Lehmann's bounds on four ¹Σ⁺ levels of LiH₃⁴⁺ (line with spacings R, 2R and R, R = 1.5 bohr)

Two electrons move in the continuum around fixed nuclei: H(1), Li, H(2) and H(3) lie on a line in that order, with spacings R, 2R and R, where R = 1.5. In atomic units Ĥ = h₁ + h₂ + 1/r₁₂, with h = −∇²/2 − 1/r_H(1) − 3/r_Li − 1/r_H(2) − 1/r_H(3). Energies omit the nuclear repulsion, 1/1.5 + 3/1.5 + 3/3 + 1/4.5 + 3/4.5 + 1/6 ≈ 4.722. The point group is C∞v, of whose rotations about the z axis only multiples of 45° are used to sort the states. In the sector ¹Σ⁺ (totally symmetric), the levels are E₀ ≤ E₁ ≤ …, with each multiplet counted once. Enclose the lowest few together.

Energy bounds are rounded outwards (lower ones and ρ down, upper ones up), and certified gaps are rounded up. Heights above E₀ and their percentages come from the printed bounds.

The states of h below −1.08 are counted by the eigenvalues above 1 of its Birman–Schwinger kernel. Expanding that in 1540 Sturmians, with a bound on the rest, shows that eigenvalue number 19 is at most 0.945, so there are only 18: 8×σ + 4×π + δ. Gaussian orbitals |i⟩ approximate those, and 7×σ + δ + 3×π more allow for correlation. Bounds on their residuals prove h ≥ Σ eᵢ|i⟩⟨i| − 1.08(1 − P), where P projects on all 33. These are the main ones used below, with their radius about the centre of charge, their mean inverse distance from each kind of centre (which shows where they sit) and their e:

orbital | √⟨r²⟩ | ⟨1/r_H(1)⟩ | ⟨1/r_Li⟩ | ⟨1/r_H(2)⟩ | ⟨1/r_H(3)⟩ | e
1σ | 1.17 | 0.68 | 3.00 | 0.33 | 0.22 | −5.727
2σ | 2.33 | 1.25 | 0.83 | 0.29 | 0.20 | −2.628
3σ | 2.25 | 0.33 | 0.50 | 0.94 | 0.56 | −2.396
4σ | 2.4 | 0.33 | 0.63 | 0.64 | 0.61 | −2.059
5σ | 3.0 | 0.40 | 0.42 | 0.53 | 0.61 | −1.566
6σ | 3.3 | 0.50 | 0.51 | 0.39 | 0.40 | −1.368
7σ | 4.0 | 0.44 | 0.45 | 0.25 | 0.22 | −1.230

Without repulsion a configuration has its bare energy, the sum of its e. A state with an electron outside P is only known to lie above −5.727 − 1.08 = −6.807, a ceiling on every bound from these orbitals. Bazley's projection restores part of the repulsion: by Cauchy–Schwarz, 1/r₁₂ is at least the operator that is (Q r₁₂ Q)⁻¹ on a set Q of configurations and 0 elsewhere, so that replacement lowers every level.

Alone in Q, a configuration is lifted by 1/⟨r₁₂⟩, which is less than its true ⟨1/r₁₂⟩, while the others stay at their bare energies. The lowest few are:

sector | configuration | bare | ⟨r₁₂⟩ | bare + 1/⟨r₁₂⟩ | ⟨1/r₁₂⟩
¹Σ⁺ | (1σ)² | −5.727 − 5.727 = −11.454 | 0.7307 | −10.09 | 1.87
¹Σ⁺ | 1σ 2σ | −5.727 − 2.628 = −8.355 | 1.551 | −7.71 | 0.848
¹Σ⁺ | 1σ 3σ | −5.727 − 2.396 = −8.123 | 2.792 | −7.76 | 0.475
¹Σ⁺ | 1σ 4σ | −5.727 − 2.059 = −7.786 | 2.690 | −7.41 | 0.598
¹Σ⁺ | 1σ 5σ | −5.727 − 1.566 = −7.293 | 3.194 | −6.98 | 0.414
¹Σ⁺ | 1σ 6σ | −5.727 − 1.368 = −7.095 | 2.945 | −6.76 | 0.524
¹Σ⁺ | 1σ 7σ | −5.727 − 1.230 = −6.957 | 3.400 | −6.66 | 0.421

That projection supplies a ρ ≤ Eₙ. Take the lowest n Ritz functions ψ of K correlated Gaussians, with upper bounds λ and residuals r = (Ĥ − λ)ψ. If their matrix of (Ĥ − x)(Ĥ − ρ) has k negative eigenvalues, then at least k levels lie between x and ρ, so Eₙ₋ₖ > x. That is Lehmann's bound. Even with half its kinetic energy, h is certified to stay above −11.9. So with T the electrons' kinetic energy and any s > 0, Ĥ + c ≥ (T + s)/2 for c = 23.8 + s/2. Dividing the product by Ĥ + c gives a weighted bound, in which (ρ + c)μ takes the place of ‖r‖² when x is near λ, for a certified μ ≥ 2⟨r|(T + s)⁻¹|r⟩. For comparison, "one by one" estimates the gap from applying that to single functions from the top down, each taking as its ρ the better of the result for the level above and Bazley's bound on it.

¹Σ⁺ has 15·16/2 (σ⊗σ) + 7·8/2 (π⊗π) + 2·3/2 (δ⊗δ) = 151 configurations. With Q made from the lowest orbitals:

orbitals | size of Q | E₀ ≥ | E₁ ≥ | E₂ ≥ | E₃ ≥ | E₄ ≥
1 | 1 | −10.086 | −8.355 | −8.123 | −7.786 | −7.293
2 | 3 | −10.074 | −8.123 | −7.786 | −7.698 | −7.293
3 | 6 | −10.062 | −7.786 | −7.781 | −7.665 | −7.293
5 | 7 | −10.058 | −7.786 | −7.781 | −7.663 | −7.293
7 | 16 | −10.034 | −7.779 | −7.662 | −7.305 | −7.095
12 | 25 | −10.032 | −7.777 | −7.652 | −7.295 | −6.957
18 | 47 | −10.018 | −7.776 | −7.639 | −7.285 | −6.940
26 | 79 | −10.006 | −7.774 | −7.633 | −7.280 | −6.934
33 | 151 | −9.867 | −7.770 | −7.581 | −7.248 | −6.910

Take n = 4, ρ = −6.91, s = 5 and c = 26.3. In brackets is each Ritz value's gap to its weighted lower bound, with both rounded outwards:

K | λ₀ | λ₁ | λ₂ | λ₃ | seconds
8 | −9.560 (13.171) | −7.540 (8.847) | −7.315 (6.874) | −6.991 (4.858) | 0.4
16 | −9.685 (3.569) | −7.698 (3.043) | −7.472 (2.964) | −7.144 (2.862) | 0.8
32 | −9.727 (0.143) | −7.746 (1.934) | −7.535 (0.952) | −7.202 (1.132) | 1.9
64 | −9.734 (0.026) | −7.7628 (0.1315) | −7.551 (0.187) | −7.224 (0.405) | 4.6
128 | −9.7356 (0.0035) | −7.7651 (0.0181) | −7.554 (0.021) | −7.228 (0.056) | 16
256 | −9.73580 (0.00028) | −7.7655 (0.0017) | −7.5542 (0.0028) | −7.2284 (0.0061) | 58

At K = 256, the certified gaps compare with the estimates from the matrix's diagonal alone:

level | ‖r‖²/(ρ − λ) | unweighted gap | μ(ρ + c)/(ρ − λ) | weighted gap | one by one
E₀ | 1.03/2.82580 ≈ 0.36 | 0.84 | 3.95×10⁻⁵·19.39/2.82580 ≈ 0.00027 | 0.00028 | 0.00037
E₁ | 1.01/0.8555 ≈ 1.2 | 2.4 | 7.11×10⁻⁵·19.39/0.8555 ≈ 0.0016 | 0.0017 | 0.0065
E₂ | 0.967/0.6442 ≈ 1.5 | 1.6 | 8.87×10⁻⁵·19.39/0.6442 ≈ 0.0027 | 0.0028 | 0.0053
E₃ | 1.05/0.3184 ≈ 3.3 | 1.8 | 9.86×10⁻⁵·19.39/0.3184 ≈ 0.0060 | 0.0061 | 0.0060

Unweighted, λ − ‖r‖²/(ρ − λ) is lower for the top function (about −10.53) than for the first (−10.10), and counting down from ρ gives the lowest bound to E₀.

level | leading configurations (uncertified) | best enclosure | height above E₀
E₀ | (1σ)² 96% | [−9.73608, −9.73580] | —
E₁ | 1σ 3σ 74%, 1σ 2σ 13% | [−7.7672, −7.7655] | [1.96860, 1.97058] (±0.050%)
E₂ | 1σ 2σ 81%, 1σ 3σ 10% | [−7.5570, −7.5542] | [2.17880, 2.18188] (±0.071%)
E₃ | 1σ 4σ 67%, 1σ 3σ 11% | [−7.2345, −7.2284] | [2.50130, 2.50768] (±0.13%)